The bottom of a frustrated band on an infinite decorated chain of three sites per cell

The operator cᵢ† puts a particle on site i. H is the sum of h over all shifts of the site numbers by multiples of 3. Enclose the lowest one-particle energy E₀ for
  (a) h = (2c₁†c₃ − 2c₁†c₄ − c₂†c₃ − c₂†c₄ + 2c₃†c₄ + 2c₃†c₆ + h.c.) − c₁†c₁ − c₂†c₂ + 2c₃†c₃
  (b) h = (−2c₁†c₃ − c₁†c₄ − c₂†c₃ + c₂†c₄ − c₃†c₄ + c₃†c₆ + h.c.) + 2c₁†c₁
  (c) h = (2c₁†c₃ + c₁†c₄ + 2c₂†c₃ + 2c₂†c₄ + c₃†c₄ + 2c₃†c₆ + h.c.) − c₂†c₂
  (d) h = (c₁†c₃ + c₁†c₄ − c₂†c₃ + 2c₂†c₄ + c₃†c₄ + c₃†c₆ + h.c.)

Bounds are rounded outwards (lower ones down, upper ones up). Percentages come from the rounded numbers as printed.

(a) For amplitudes that gain a phase z = exp(ik) per cell, H becomes
  [−1 − 2z − 2z⁻¹, −z⁻¹, 2 + 2z⁻¹]
  [−z, −1, −1]
  [2 + 2z, −1, 2 + 2z + 2z⁻¹]
Making every hopping negative can only lower E₀, as replacing ψ by |ψ| shows. The least ratio Hψ/ψ of any positive ψ is then a lower bound (Barta). With all hoppings negative and z = 1, (7, 2, 5) goes to (−57, −14, −40), so E₀ ≥ −57/7 ≥ −8.15.

With the true signs, and x = cos k in [−1, 1], the leading minors of H + 6.4 are
  −4x + 5.4 ≥ 1.4, least at x = 1
  −21.6x + 28.16 ≥ 6.56, least at x = 1
  −86.4x² − 104x + 191.944 ≥ 1.544, least at x = 1
The last is never negative and the others are positive, so by Sylvester's criterion E₀ ≥ −6.4. But det(H + 6.3) = −84.8x² − 102x + 181.147 is −5.653 at x = 1, so a level lies below −6.3.

Hence −6.4 ≤ E₀ ≤ −6.3, a gap of 1.6% of the upper bound's depth below the spectrum's mean (at 0). Numerically (uncertified) E₀ ≈ −6.3790, so the upper bound has 79% of the slack.

(b) Now H(z) is
  [2 − z − z⁻¹, z⁻¹, −2 − z⁻¹]
  [z, 0, −1]
  [−2 − z, −1, z + z⁻¹]
With all hoppings negative and z = 1, (6, 3, 8) goes to (−27, −14, −37), so E₀ ≥ −14/3 ≥ −4.67.

With the true signs, the leading minors of H + 2.7 are
  −2x + 4.7 ≥ 2.7, least at x = 1
  −5.4x + 11.69 ≥ 6.29, least at x = 1
  −10.8x² + 4x + 15.363 ≥ 0.563, least at x = −1
So E₀ ≥ −2.7. But det(H + 2.6) = −10.4x² + 4x + 12.896 is −1.504 at x = −1, so a level lies below −2.6.

Hence −2.7 ≤ E₀ ≤ −2.6, a gap of 3.1% of the upper bound's depth below the spectrum's mean (at 2/3). Numerically E₀ ≈ −2.6737, so the upper bound has 74% of the slack.

(c) Now H(z) is
  [z + z⁻¹, 2z⁻¹, 2 + z⁻¹]
  [2z, −1, 2]
  [2 + z, 2, 2z + 2z⁻¹]
With all hoppings negative and z = 1, (7, 5, 9) goes to (−51, −37, −67), so E₀ ≥ −67/9 ≥ −7.45.

With the true signs, the leading minors of H + 5.9 are
  2x + 5.9 ≥ 3.9, least at x = −1
  9.8x + 24.91 ≥ 15.11, least at x = −1
  39.2x² + 145.86x + 106.869 ≥ 0.209, least at x = −1
So E₀ ≥ −5.9. But det(H + 5.8) = 38.4x² + 139.84x + 99.072 is −2.368 at x = −1, so a level lies below −5.8.

Hence −5.9 ≤ E₀ ≤ −5.8, a gap of 1.8% of the upper bound's depth below the spectrum's mean (at −1/3). Numerically E₀ ≈ −5.8922, so the upper bound has 92% of the slack.

(d) Now H(z) is
  [z + z⁻¹, 2z⁻¹, 1 + z⁻¹]
  [2z, 0, −1]
  [1 + z, −1, z + z⁻¹]
With all hoppings negative and z = 1, (7, 4, 6) goes to (−34, −20, −30), so E₀ ≥ −5.

With the true signs, the leading minors of H + 3.5 are
  2x + 3.5 ≥ 1.5, least at x = −1
  7x + 8.25 ≥ 1.25, least at x = −1
  14x² + 28x + 14.375 ≥ 0.375, least at x = −1
So E₀ ≥ −3.5. But det(H + 3.4) = 13.6x² + 25.44x + 11.504 is −0.376 at x = −0.9, so a level lies below −3.4.

Hence −3.5 ≤ E₀ ≤ −3.4, a gap of 2.9% of the upper bound's depth below the spectrum's mean (at 0). Numerically E₀ ≈ −3.4514, so the upper bound has 51% of the slack.